Six quantum particles joined as a network of 10 bonds: bounds from springs

Six distinguishable particles of mass 1 move in the three-dimensional continuum at zero total momentum. They are bonded along 13, 14, 16, 23, 24, 26, 34, 35, 45, 56, and H = Σpᵢ²/2mᵢ + Σ_bonds v(r), with ħ = 1. Bound the ground-state energy E for v = −1/r and v = r.

Bounds are rounded outwards (lower ones down, upper ones up), and the constants in their formulas in the safe direction. Percentages come from the printed numbers.

If the kinetic energy is at least Σap², with each p conjugate to its bond, then E is at least the sum of the lowest levels e(a) of ap² + v. The naive split divides each particle's 1/2m equally among its bonds. Any springs kr²/2 on the bonds give a split that wastes nothing: if their ground state has ⟨r²⟩ = (3/2)D on a bond, then a = kD²/2 and p = Σₗ⟨rₗ·r⟩pₗ/⟨r²⟩ (optimized Hall–Post). In the tables D, a and e are rounded down in turn, and sums count each bond of a row. For k = 1 the normal modes' z = ω² solve (z − 3)³(z − 5)(z − 6) = 0, and are 3, 3, 3, 5, 6, so Σω = ΣD ≈ 9.882.
bonds | naive a | D | a
13, 14, 23, 24, 35, 45 | 1/6 + 1/8 = 7/24 | 0.976897 | 0.477163
16, 26, 56 | 1/6 + 1/6 = 1/3 | 1.041965 | 0.542845
34 | 1/8 + 1/8 = 1/4 | 0.894427 | 0.399999

For v = −1/r, scaling gives e(a) = −0.25/a. The best springs obey k ∝ 1/D^(3/2), solved by iteration (0.06 s) and rounded.
bond | naive e | e at k = 1 | tuned k | D | a | e
13 (×6) | −0.8572 | −0.5240 | 0.82 | 1.0827 | 0.4806 | −0.5202
16 (×3) | −0.7500 | −0.4606 | 0.67 | 1.2402 | 0.5152 | −0.4853
34 | −1.0000 | −0.6251 | 1 | 0.9470 | 0.4484 | −0.5576
Summing over bonds gives E ≥ −8.3932 (naive), −5.1509 (k = 1) and −5.1347 (tuned k). Parabolas α + 0.12 kr²/2 that touch v lie above it, so envelope theory gives Σα + (3/2)Σω ≤ −6.8371 + 13.1502 × √0.12, and E ≤ −2.2817. A Gaussian with variances sD has ⟨H⟩ ≤ 3.2876/s − 7.5701/√s, so E ≤ −4.3577 at s = 0.754. Write it as exp(−ρ²/4s). Any function of this hyperradius ρ sees at most −0.87670∇² − 27.823/ρ in 15 dimensions, the operator that reproduces those terms, so E ≤ −4.5050. A sum of 50 Gaussians reaches −4.7329 (13 s).
Thus −5.1347 ≤ E ≤ −4.7329. Relative to the best upper bound, the three splits fall short by 77%, 8.8% and 8.5%, and the envelope misses by 52%. Tuning the springs closes 4% of the gap left at k = 1.

For v = r, scaling gives e(a) ≥ 2.3381 a^(1/3). The best springs obey k ∝ 1/√D, solved by iteration (0.05 s) and rounded.
bond | naive e | e at k = 1 | tuned k | D | a | e
13 (×6) | 1.550 | 1.827056 | 0.95 | 1.002067 | 0.476965 | 1.826803
16 (×3) | 1.621 | 1.907311 | 0.92 | 1.081879 | 0.538412 | 1.902105
34 | 1.472 | 1.722725 | 1 | 0.908153 | 0.412370 | 1.740305
Summing over bonds gives E ≥ 15.635 (naive), 18.406994 (k = 1) and 18.407438 (tuned k). Parabolas α + 0.814 kr²/2 that touch v lie above it, so envelope theory gives Σα + (3/2)Σω ≤ 6.497 + 14.409 × √0.814, and E ≤ 19.498. A Gaussian with variances sD has ⟨H⟩ ≤ 3.6023/s + 16.085 √s, so E ≤ 18.461 at s = 0.585. Functions of its hyperradius see at most −0.96062∇² + 4.2229 ρ in 15 dimensions, so E ≤ 18.447. A sum of 50 Gaussians reaches 18.431 (15 s).
Thus 18.407438 ≤ E ≤ 18.431. Relative to the best upper bound, the three splits fall short by 15%, 0.13% and 0.13%, and the envelope misses by 5.8%. Tuning the springs closes 2% of the gap left at k = 1.